Weighted cluster bounds for the Hubbard model on a two-dimensional net with four-rings, hexagons and three sites per cell at n = 1

Spin-½ electrons move on an infinite two-dimensional lattice with sites A, B and C in each cell. Each cell's bonds, with the far end's cell offset in brackets, are of three types:
  α: A–B, B–A(1,1)
  β: B–C, C–B(1,1)
  γ: C–C(0,1)
Coordination numbers are 2 for A, and 4 for B and C.

  H = −Σ_bonds t T_ij + Σ_sites (U/2) q_i²,

with T_ij = Σ_σ (c†_iσ c_jσ + h.c.) and q_i = n_i − 1. Here t = 1 and U = 16. There is n = 1 electron per site, and e is the ground-state energy per site. How well do clusters of 2 to 8 sites, and stars, bound e from below?

Bounds are rounded outwards (lower ones down, upper ones up), and levels are rounded down unless marked “about”. Gaps and percentages come from the printed numbers.

Single bonds. Sharing each site's terms equally among its bonds writes H as a sum of two-site operators h.
  α, 2 per cell (1 = A, 2 = B): h = −T_12 + 4 q_1² + 2 q_2². With N = 0 to 4 electrons the lowest levels are 6, 3 − √2 ≥ 1.5857, 3 − √13 ≥ −0.6056, 3 − √2 ≥ 1.5857 and 6.
  β, 2 per cell (1 = B, 2 = C): h = −T_12 + 2(q_1² + q_2²). The levels are 4, 1, 2 − 2√2 ≥ −0.8285, 1 and 4.
  γ, 1 per cell (1 = C, 2 = C): the same h as β.
The minima add, so e ≥ [2 × (−0.6056) + 2 × (−0.8285) − 0.8285]/3 ≥ −1.2323.

Stars. Give each site its own terms and half of each of its bonds. Its neighbours then enter through a single orbital 2, with hopping ½√(Σt²).
  A: Σt² = 2 × 1², so h = −√0.5 T_12 + 8 q_1², with lowest levels 8, 4 − 0.5√66 ≥ −0.0621, 4 − 3√2 ≥ −0.2427, 4 − 0.5√66 ≥ −0.0621 and 8 for N = 0 to 4.
  B: Σt² = 4 × 1², so h = −T_12 + 8 q_1², with lowest levels 8, 4 − √17 ≥ −0.1232, 4 − 2√5 ≥ −0.4722, 4 − √17 ≥ −0.1232 and 8 for N = 0 to 4.
  C: Σt² = 4 × 1², so h = −T_12 + 8 q_1², with lowest levels 8, 4 − √17 ≥ −0.1232, 4 − 2√5 ≥ −0.4722, 4 − √17 ≥ −0.1232 and 8 for N = 0 to 4.
So e ≥ [−0.2427 − 0.4722 − 0.4722]/3 = −0.3957.

Upper bounds come from trial states. Uncorrelated sites, filled at random so as to minimize just the on-site terms, have energy 0. A Hartree–Fock state in a doubled cell (local spins up to 0.49, hardly any net spin) gives e ≤ −0.2055. Separate strips holding 9/10 of the bonds, in matrix-product states of bond dimension 120, give e ≤ −0.2226. A gap is the distance from a lower bound to −0.2226, relative to the energy 0.2226 gained over the uncorrelated sites.

Anderson's clusters. Averaging a ground state over the lattice's symmetries keeps its energy and gives equivalent terms equal means. So if a cluster operator h has the same total coefficient, for each type of term, as one cell of H, then 3e = ⟨h⟩, which is at least the lowest level λ of h over all sectors of particle number and Sᶻ. Particle–hole symmetry makes a chemical potential unnecessary. A cluster's means refer to the lowest state of h, or to a mixture if there are several. Several clusters (I, II, …) may share h, and then their λ add. In equal sharing, each of them counts once for every symmetric copy that it has per cell. The table gives the lower bound on e when each total is shared equally, and when the shares are optimized. Sites are named by position, so B10 is site B of cell (1,0).
row | sites | shape | bonds | largest sector | equal weights | optimized | gap | seconds
(a) | B00 C00 A11; B00 C00 C01 | path; path | 1α 1β; 1β 1γ | 9 | −0.8158 | −0.6367 | 186% | 0.1
(b) | B00 C00 C01 A11 | path | 1α 1β 1γ | 36 | −0.6587 | −0.6045 | 172% | <0.1
(c) | B00 C00 C01 A11 B11 | 4-ring, one dangling site | 2α 2β 1γ | 100 | −0.4561 | −0.4109 | 85% | <0.1
(d) | B00 C00 B01 C01 A11 B11 | 4-ring, two dangling sites | 2α 3β 1γ | 400 | −0.4570 | −0.4109 | 85% | 0.3
(e) | C00 B01 C01 C02 A12 B12 | 4-ring, two dangling sites | 2α 2β 2γ | 400 | −0.4544 | −0.3509 | 58% | 0.2
(f) | B00 C00 B01 C01 A11 B11 A12 | 4-ring, three dangling sites | 3α 3β 1γ | 1225 | −0.4632 | −0.4109 | 85% | 2
(g) | B00 C00 C01 A11 B11 C11 A22 | 4-ring, three dangling sites | 3α 3β 1γ | 1225 | −0.4924 | −0.3585 | 61% | 2
(h) | B00 C00 B01 C01 A11 B11 A12 B12 | two 4-rings | 4α 4β 1γ | 4900 | −0.4031 | −0.4031 | 81% | 2
(i) | C00 B01 C01 C02 A12 B12 C12 A23 | 4-ring, four dangling sites | 3α 3β 2γ | 4900 | −0.4189 | −0.2838 | 27% | 11
With equal weights (d), (f) and (g) each lose to some smaller cluster. Optimized, (e) with 6 sites beats every equal-weight row. At equal size, optimized (i) beats (h) despite having fewer bonds.

Number the sites as listed, from 1. Row (a) has bonds α 13, β 12 in I and β 12, γ 23 in II. Its optimized weights round to
  h on I = −2 T_13 − 1.2 T_12 + 8 q_3² + 8.07 q_1² − 0.12 q_2².
  h on II = −0.8 T_12 − T_23 − 0.07 q_1² + 6.82 q_2² + 1.3 q_3².
With 0, 1, 2, … electrons the lowest levels are about 15.95, 5.84, −1.240, −1.236, −1.240, 5.84, 15.95 on I; 8.05, 0.97, −0.669, −0.674, −0.669, 0.97, 8.05 on II. The proved minima give e ≥ [−1.2396 − 0.6738]/3 = −0.6378. A separate certificate, not shown, has less rounded coefficients, and its own minima over all particle numbers give −0.6367.

Row (b) has bonds α 14, β 12, γ 23. Its optimized weights round to
  h = −2 T_14 − 2 T_12 − T_23 + 8 q_4² + 8 q_1² + 8.29 q_2² − 0.29 q_3².
The levels are about 24.00, 13.07, 4.22, −1.815, −1.813, −1.815, 4.22, 13.07, 24.00. The proved minimum gives e ≥ −1.8152/3 ≥ −0.6051. A separate certificate with less rounded coefficients gives −0.6045.

Row (c) has bonds α 14 45, β 12 25, γ 23. Its optimized weights round to
  h = −2(T_14 + T_45)/2 − 2(T_12 + T_25)/2 − T_23 + 8 q_4² + 8(q_1² + q_5²)/2 + 8.17 q_2² − 0.17 q_3².
The levels are about 24.00, 15.03, 6.76, 2.44, −1.235, −1.232, −1.235, 2.44, 6.76, 15.03, 24.00. The proved minimum gives e ≥ −1.2349/3 ≥ −0.4117. A separate certificate with less rounded coefficients gives −0.4109.

Row (e) has bonds α 25 56, β 23 36, γ 13 34. In its certificate, h is the sum over rows of the coefficient times the average of the operators.
operators | equal share | mean at equal shares (uncertified) | optimized coefficient, rounded
q_i² on C, total 8:
  q_1², q_4² | 2/3 | 0.01 | 0.05
  q_3² | 1/3 | 0.11 | 7.95
The terms that leave no choice add −2(T_25 + T_56)/2 − 2(T_23 + T_36)/2 − (T_13 + T_34)/2 + 8 q_5² + 8(q_2² + q_6²)/2.
The levels are about 24.00, 15.17, 7.01, 2.70, −0.96, −1.030, −1.052, −1.030, −0.96, 2.70, 7.01, 15.17, 24.00. The proved minimum gives e ≥ −1.0525/3 ≥ −0.3509. Equal weights let ⟨q_3²⟩ exceed ⟨q_1²⟩ by 0.10, and the optimum brings both to about 0.05.

Reweighting (e) gains 0.1035, or 45% of its gap at equal weights.

The gap 0.1283 of (e) splits among the terms of H by the difference of their uncertified means:
term | coefficient per site | mean in the bound | in the best trial state | part of the gap
T_ij on α bonds | −2/3 | 0.44397 | 0.30156 | 0.0949
T_ij on β bonds | −2/3 | 0.41241 | 0.26636 | 0.0974
T_ij on γ bonds | −1/3 | 0.30830 | 0.16897 | 0.0464
q_i² on A | 8/3 | 0.03501 | 0.01864 | −0.0437
q_i² on B | 8/3 | 0.03568 | 0.03425 | −0.0038
q_i² on C | 8/3 | 0.05038 | 0.02672 | −0.0631
These approximate parts add up to 0.1281.

Result: −0.2838 ≤ e ≤ −0.2226, a gap of 27%. The lower bound comes from row (i), by a separate certificate that is not shown. The best mean-field energy found, −0.2055, is too high by 0.0171 to 0.0783.